A local energy with a node for a quadratic-plus-quartic potential in three dimensions

(a) A particle in three dimensions has H = −∇² + V with V = r⁴/2 − r²/4 (ħ²/2m = 1). E₀ < E₁ < … are its levels among radial states. Bound the excited level E₁.
(b) As in (a), with V = 4r⁴ − r²/4.
(c) As in (a), with V = 9r⁴ − r²/4.

Bounds are rounded outwards (lower ones down, upper ones up). Gaps and percentages come from the rounded numbers as printed.

(a) Here ∇²ψ = ψ″ + 2ψ′/r, with weight r².

Let ξ = P exp(−∫W dr) have one node. States that vanish at ξ's node form a subspace of codimension one, on which Barta's argument works on each side, so E₁ ≥ inf U with U = Hξ/ξ = V + div W − W² + (2WP′ − ∇²P)/P and div W = W′ + 2W/r. W is chosen to cancel the pole, and primes mean d/dr.

Take P = r² − 1 and W = 3r/2. Then
  2WP′ − ∇²P = 6r² − 6 = 6(r² − 1)
  V + div W − W² = r⁴/2 − 5r²/2 + 9/2
  U = r⁴/2 − 5r²/2 + 21/2
  U − 59/8 = r⁴/2 − 5r²/2 + 25/8 = (1/2)(r² − 5/2)² ≥ 0
so E₁ ≥ 59/8 > 7.37.

Upper bound. The eigenvalues of H on any two-dimensional subspace, its Ritz values, lie above E₀ and E₁ in turn. Take φ = e^(−3r²/4) and the orthogonal χ = (r² − 1)φ. Matrix elements are taken as (g, Hh) = ∫(g′h′ + Vgh). Averaging over the normalized φ², ⟨rⁿ⁺²⟩/⟨rⁿ⟩ = (n + 3)/3, so ⟨r²⟩ = 1, ⟨r⁴⟩ = 5/3, ⟨r⁶⟩ = 35/9 and ⟨r⁸⟩ = 35/3. Then
  (φ, Hφ) = ⟨r⁴/2 + 2r²⟩ = 5/6 + 2 = 17/6
  (φ, Hχ) = ⟨r⁶/2 + 3r⁴/2 − 5r²⟩ = 35/18 + 5/2 − 5 = −5/9
  (χ, Hχ) = ⟨r⁸/2 + r⁶ − 19r⁴/2 + 12r²⟩ = 35/6 + 35/9 − 95/6 + 12 = 53/9
  ‖χ‖² = ⟨r⁴ − 2r² + 1⟩ = 5/3 − 2 + 1 = 2/3
The Ritz values solve (E − 17/6)(E − 53/6) = 25/54, so E₀ ≤ 35/6 − √(3² + 25/54) = 35/6 − √3066/18 < 2.76 and E₁ ≤ 35/6 + √(3² + 25/54) = 35/6 + √3066/18 < 8.91.

So 7.37 ≤ E₁ ≤ 8.91, a gap of 26% of the spacing E₁ − E₀ (6.02). Numerically (uncertified) E₁ ≈ 8.746. On the same scale the lower bound misses it by 23%, and the upper by 2.7%.

(b) Take P = r² − 1/2 and W = 3r. Then
  2WP′ − ∇²P = 12r² − 6 = 12(r² − 1/2)
  V + div W − W² = 4r⁴ − 37r²/4 + 9
  U = 4r⁴ − 37r²/4 + 21
  U − 125/8 = 4r⁴ − 37r²/4 + 43/8 = 4(r² − 37/32)² + 7/256 ≥ 0
so E₁ ≥ 125/8 > 15.62.

Upper bound. Take φ = e^(−7r²/4) and the orthogonal χ = (r² − 3/7)φ. Averaging over the normalized φ², ⟨rⁿ⁺²⟩/⟨rⁿ⟩ = (n + 3)/7, so ⟨r²⟩ = 3/7, ⟨r⁴⟩ = 15/49, ⟨r⁶⟩ = 15/49 and ⟨r⁸⟩ = 135/343. Then
  (φ, Hφ) = ⟨4r⁴ + 12r²⟩ = 60/49 + 36/7 = 312/49
  (φ, Hχ) = ⟨4r⁶ + 72r⁴/7 − 85r²/7⟩ = 60/49 + 1080/343 − 255/49 = −285/343
  (χ, Hχ) = ⟨4r⁸ + 60r⁶/7 − 1154r⁴/49 + 598r²/49⟩ = 540/343 + 900/343 − 17310/2401 + 1794/343 = 5328/2401
  ‖χ‖² = ⟨r⁴ − 6r²/7 + 9/49⟩ = 15/49 − 18/49 + 9/49 = 6/49
The Ritz values solve (E − 312/49)(E − 888/49) = 27075/4802, so E₀ ≤ 600/49 − √((288/49)² + 27075/4802) < 5.91 and E₁ ≤ 600/49 + √((288/49)² + 27075/4802) < 18.59.

So 15.62 ≤ E₁ ≤ 18.59, a gap of 24% of the spacing E₁ − E₀ (12.4). Numerically (uncertified) E₁ ≈ 18.239. On the same scale the lower bound misses it by 21%, and the upper by 2.8%.

(c) Take P = r² − 2/5 and W = 15r/4. Then
  2WP′ − ∇²P = 15r² − 6 = 15(r² − 2/5)
  V + div W − W² = 9r⁴ − 229r²/16 + 45/4
  U = 9r⁴ − 229r²/16 + 105/4
  U − 41/2 = 9r⁴ − 229r²/16 + 23/4 = 9(r² − 229/288)² + 551/9216 ≥ 0
so E₁ ≥ 41/2 = 20.5.

Upper bound. Take φ = e^(−2r²) and the orthogonal χ = (r² − 3/8)φ. Averaging over the normalized φ², ⟨rⁿ⁺²⟩/⟨rⁿ⟩ = (n + 3)/8, so ⟨r²⟩ = 3/8, ⟨r⁴⟩ = 15/64, ⟨r⁶⟩ = 105/512 and ⟨r⁸⟩ = 945/4096. Then
  (φ, Hφ) = ⟨9r⁴ + 63r²/4⟩ = 135/64 + 189/32 = 513/64
  (φ, Hχ) = ⟨9r⁶ + 99r⁴/8 − 445r²/32⟩ = 945/512 + 1485/512 − 1335/256 = −15/32
  (χ, Hχ) = ⟨9r⁸ + 9r⁶ − 1699r⁴/64 + 3127r²/256⟩ = 8505/4096 + 945/512 − 25485/4096 + 9381/2048 = 4671/2048
  ‖χ‖² = ⟨r⁴ − 3r²/4 + 9/64⟩ = 15/64 − 9/32 + 9/64 = 3/32
The Ritz values solve (E − 513/64)(E − 1557/64) = 75/32, so E₀ ≤ 1035/64 − √((261/32)² + 75/32) < 7.9 and E₁ ≤ 1035/64 + √((261/32)² + 75/32) < 24.5.

So 20.5 ≤ E₁ ≤ 24.5, a gap of 25% of the spacing E₁ − E₀ (16.2). Numerically (uncertified) E₁ ≈ 24.03. On the same scale the lower bound misses it by 22%, and the upper by 2.9%.